A parabolic quantum dot with Dresselhaus coupling in a magnetic field

An electron in the continuum plane has H = ½π² + ½r² + 0.75(σ_xπ_x − σ_yπ_y) − 0.25σ_z, with π = p + 0.75(−y, x) for a field B = 1.5, Pauli matrices σ and ħ = m = e = 1. Enclose E, the lowest level with J = L_z − σ_z/2 = −1/2.

Bounds, including intermediate ones, are rounded outwards (lower ones down, upper ones up). Relative gaps and percentages come from the printed numbers.

The Fock–Darwin frequencies are Ω = √(1 + 0.5625) = 1.25 and Ω ± B/2 = 2 and 0.5. With n₊ and n₋ circular quanta, L_z = n₊ − n₋ and the energy is 1.25 + 2n₊ + ½n₋ − 0.25σ_z. The coupling raises n₊ while turning ↓ to ↑, with the squared element (0.75·2)²(n₊ + 1)/1.25 = 1.8(n₊ + 1), and raises n₋ while turning ↑ to ↓, with 0.1125(n₋ + 1). The sector is a chain with energies aᵢ and bonds bᵢ from i to i + 1:
i | n₊, n₋, spin | aᵢ | bᵢ²
0 | 0, 0, ↑ | 1 | 0.1125
1 | 0, 1, ↓ | 2 | 1.8
2 | 1, 1, ↑ | 3.5 | 0.225
3 | 1, 2, ↓ | 4.5 | 3.6
4 | 2, 2, ↑ | 6 | 0.3375
5 | 2, 3, ↓ | 7 | 5.4
6 | 3, 3, ↑ | 8.5 | 0.45
7 | 3, 4, ↓ | 9.5 | 7.2

Read as a gauge field, the coupling costs 0.5625, and the diamagnetic inequality gives H ≥ 1 − 0.5625 − 0.25 = 0.1875. Completing a square on each mode instead leaves 1.25 + 0.25 − 0.9 for ↓ and 1.25 − 0.25 − 0.225 for ↑, so H ≥ 0.6.

Cutting the chain gives upper bounds. For lower bounds, Cauchy–Schwarz trades each bond b of the tail for shifts −w and −b²/w of its two sites. If the tail then stays above ε, there are at most as many levels below ε as negative pivots dᵢ = aᵢ − ε − bᵢ²/dᵢ₊₁.

Keep 3 sites, with w alternating between 0.076 and 0.72 from b₂ on. Site 3 becomes 4.5 − 0.72 − 0.225/0.076 ≥ 0.8194, and site 4 becomes 6 − 0.076 − 3.6/0.72 ≥ 0.9240. Every two sites these rise by 1.0 and 0. At ε = 0.7875:
  d₂ = 2.7125 − 0.076 ≈ 2.6365
  d₁ = 1.2125 − 1.8/2.6365 ≈ 0.52978
  d₀ = 0.2125 − 0.1125/0.52978 ≈ 0.00015
With no negative pivots, E ≥ 0.7875. The plain cut at ε = 0.7927 has
  d₂ = 2.7073
  d₁ = 1.2073 − 1.8/2.7073 ≈ 0.542431
  d₀ = 0.2073 − 0.1125/0.542431 ≈ −0.000100
With one negative pivot, E ≤ 0.7927.

Keep 6 sites, with w alternating between 0.72 and 0.057 from b₅ on. Site 6 becomes 8.5 − 0.057 − 5.4/0.72 ≥ 0.9430000, and site 7 becomes 9.5 − 0.72 − 0.45/0.057 ≥ 0.8852631. Every two sites these rise by 0 and 0.53. At ε = 0.7876892:
  d₅ = 6.2123108 − 0.72 ≈ 5.4923108
  d₄ = 5.2123108 − 0.3375/5.4923108 ≈ 5.150861255
  d₃ = 3.7123108 − 3.6/5.150861255 ≈ 3.01339856
  d₂ = 2.7123108 − 0.225/3.01339856 ≈ 2.637644275
  d₁ = 1.2123108 − 1.8/2.637644275 ≈ 0.529883675
  d₀ = 0.2123108 − 0.1125/0.529883675 ≈ 0.000000051
With no negative pivots, E ≥ 0.7876892. The plain cut at ε = 0.7876909 has
  d₅ = 6.2123091
  d₄ = 5.2123091 − 0.3375/6.21231 ≈ 5.1579815
  d₃ = 3.7123091 − 3.6/5.1579815 ≈ 3.0143617
  d₂ = 2.7123091 − 0.225/3.0143617 ≈ 2.63766643
  d₁ = 1.2123091 − 1.8/2.63766643 ≈ 0.529887707
  d₀ = 0.2123091 − 0.1125/0.529887707 ≈ −0.000000034
With one negative pivot, E ≤ 0.7876909.

In exact arithmetic, with gaps relative to the oscillator energy 1.25:
sites | first w | lower | upper | relative gap | seconds
1 | 0.23 | 0.76 | 1.01 | 0.20 | 0.04
2 | 0.72 | 0.77 | 0.90 | 0.10 | 0.04
3 | 0.076 | 0.7875 | 0.7927 | 0.0042 | 0.05
4 | 0.72 | 0.78765 | 0.78865 | 8.0e-4 | 0.04
5 | 0.062 | 0.787689 | 0.787704 | 1.2e-5 | 0.05
6 | 0.72 | 0.7876892 | 0.7876909 | 1.4e-6 | 0.04
8 | 0.72 | 0.7876892714 | 0.7876892726 | 9.6e-10 | 0.05

The eigenstate's weights on sites 0 to 5 are about 0.6634, 0.2658, 0.0688, 0.0017, 2.3e-4 and 2.6e-6 (uncertified). They give ⟨σ_z⟩ ≈ 0.465. Second-order perturbation theory from site 0 gives 1 − 0.1125/1 ≈ 0.8875, which is above the best upper bound by 8.0% of 1.25.

The lowest level at six values of J:
J | without the coupling | lower | upper
3/2 | 3.5 | 2.19688 | 2.19689
1/2 | 1.5 | 0.70150 | 0.70151
−1/2 | 1 | 0.78768 | 0.78769
−3/2 | 1.5 | 1.16607 | 1.16608
−5/2 | 2 | 1.57011 | 1.57012
−7/2 | 2.5 | 1.98804 | 1.98805
Of these, J = 1/2 is the lowest. Any other J has n₊ ≥ 2 or n₋ ≥ 4, so its quanta carry at least 2. Completing squares with a share 0.65 of that energy absorbs the coupling, and leaves at least 1.25 + 0.35·2 + min(0.25 − 0.9/0.65, −0.25 − 0.225/0.65) ≥ 0.815, so J = 1/2 is the ground state.